Squares of differential operators for a quartic dispersion

(a) On the line, with p = −i d/dx, let H = p⁴ + 2px²p + 3x⁴ − 2x². Enclose E₀, the infimum of ⟨H⟩.
(b) As in (a), with H = p⁴ + 4px²p + 3x⁴ − 2x².

Bounds are rounded outwards (lower ones down, upper ones up). Gaps and percentages come from the rounded numbers as printed.

(a) H is real, so take ψ real. Products are reduced by parts: ∫fψψ′ = −½∫f′ψ², ∫fψ′ψ″ = −½∫f′ψ′² and ∫fψψ″ = ∫(½f″ψ² − fψ′²).

The squares
  ‖ψ″ − x²ψ + ψ‖² = ⟨p⁴ + 2px²p − 2p² + x⁴ − 2x² − 1⟩
  2‖x²ψ − (1/2)ψ‖² = ⟨2x⁴ − 2x² + 1/2⟩
  2‖ψ′ + xψ‖² = ⟨2p² + 2x² − 2⟩
add up to ⟨H − 5/2⟩, so E₀ ≥ 5/2 = 2.5.

Mixing xψ′ into the squares does better:
  ‖ψ″ + (17/10)x²ψ + (23/10)xψ′ + (11/10)ψ‖² = ⟨p⁴ + (189/100)px²p − (9/2)p² + (289/100)x⁴ − (799/100)x² + 52/25⟩
  (11/100)‖x²ψ + (9/11)xψ′ − (7/11)ψ‖² = ⟨(81/1100)px²p + (11/100)x⁴ − (41/100)x² + 28/275⟩
  (2/55)‖xψ′ + (3/4)ψ‖² = ⟨(2/55)px²p − 3/440⟩
  (9/2)‖ψ′ + (53/45)xψ‖² = ⟨(9/2)p² + (2809/450)x² − 53/10⟩
  (71/450)‖xψ‖² = ⟨(71/450)x²⟩
These add up to ⟨H − 25/8⟩, so E₀ ≥ 25/8 = 3.125.

The state e^(−5x²/8) has ⟨p⁴⟩ = 75/64, ⟨px²p⟩ = 3/4, ⟨x⁴⟩ = 12/25 and ⟨x²⟩ = 2/5, so E₀ ≤ 75/64 + 3/2 + 36/25 − 4/5 = 5299/1600 < 3.312.

So 3.125 ≤ E₀ ≤ 3.312, a gap of 7.2% of the height above the least value of H's Weyl symbol (2.61). Numerically (uncertified) E₀ ≈ 3.2792. On the same scale the lower bounds 2.500 and 3.125 miss it by 30% and 5.9%, and the upper by 1.3%.

(b) The squares
  ‖ψ″ − (17/10)x²ψ + (7/5)ψ‖² = ⟨p⁴ + (17/5)px²p − (14/5)p² + (289/100)x⁴ − (119/25)x² − 36/25⟩
  (11/100)‖x²ψ − (2/11)ψ‖² = ⟨(11/100)x⁴ − (1/25)x² + 1/275⟩
  (3/5)‖xψ′‖² = ⟨(3/5)px²p⟩
  (14/5)‖ψ′ + xψ‖² = ⟨(14/5)p² + (14/5)x² − 14/5⟩
add up to ⟨H − 233/55⟩, so E₀ ≥ 233/55 > 4.236.

Mixing xψ′ into the squares does better:
  ‖ψ″ + (27/16)x²ψ + (43/16)xψ′ + (21/16)ψ‖² = ⟨p⁴ + (985/256)px²p − (85/16)p² + (729/256)x⁴ − (2349/256)x² + 201/128⟩
  (39/256)‖x²ψ + xψ′ − (7/39)ψ‖² = ⟨(39/256)px²p + (39/256)x⁴ − (131/256)x² + 161/4992⟩
  (85/16)‖ψ′ + (6/5)xψ‖² = ⟨(85/16)p² + (153/20)x² − 51/8⟩
  (3/80)‖xψ‖² = ⟨(3/80)x²⟩
These add up to ⟨H − 1489/312⟩, so E₀ ≥ 1489/312 > 4.772.

The state e^(−5x²/8) has ⟨p⁴⟩ = 75/64, ⟨px²p⟩ = 3/4, ⟨x⁴⟩ = 12/25 and ⟨x²⟩ = 2/5, so E₀ ≤ 75/64 + 3 + 36/25 − 4/5 = 7699/1600 < 4.812.

So 4.772 ≤ E₀ ≤ 4.812, a gap of 1.3% of the height above the least value of H's Weyl symbol (3.14). Numerically (uncertified) E₀ ≈ 4.8056. On the same scale the lower bounds 4.236 and 4.772 miss it by 18% and 1.1%, and the upper by 0.20%.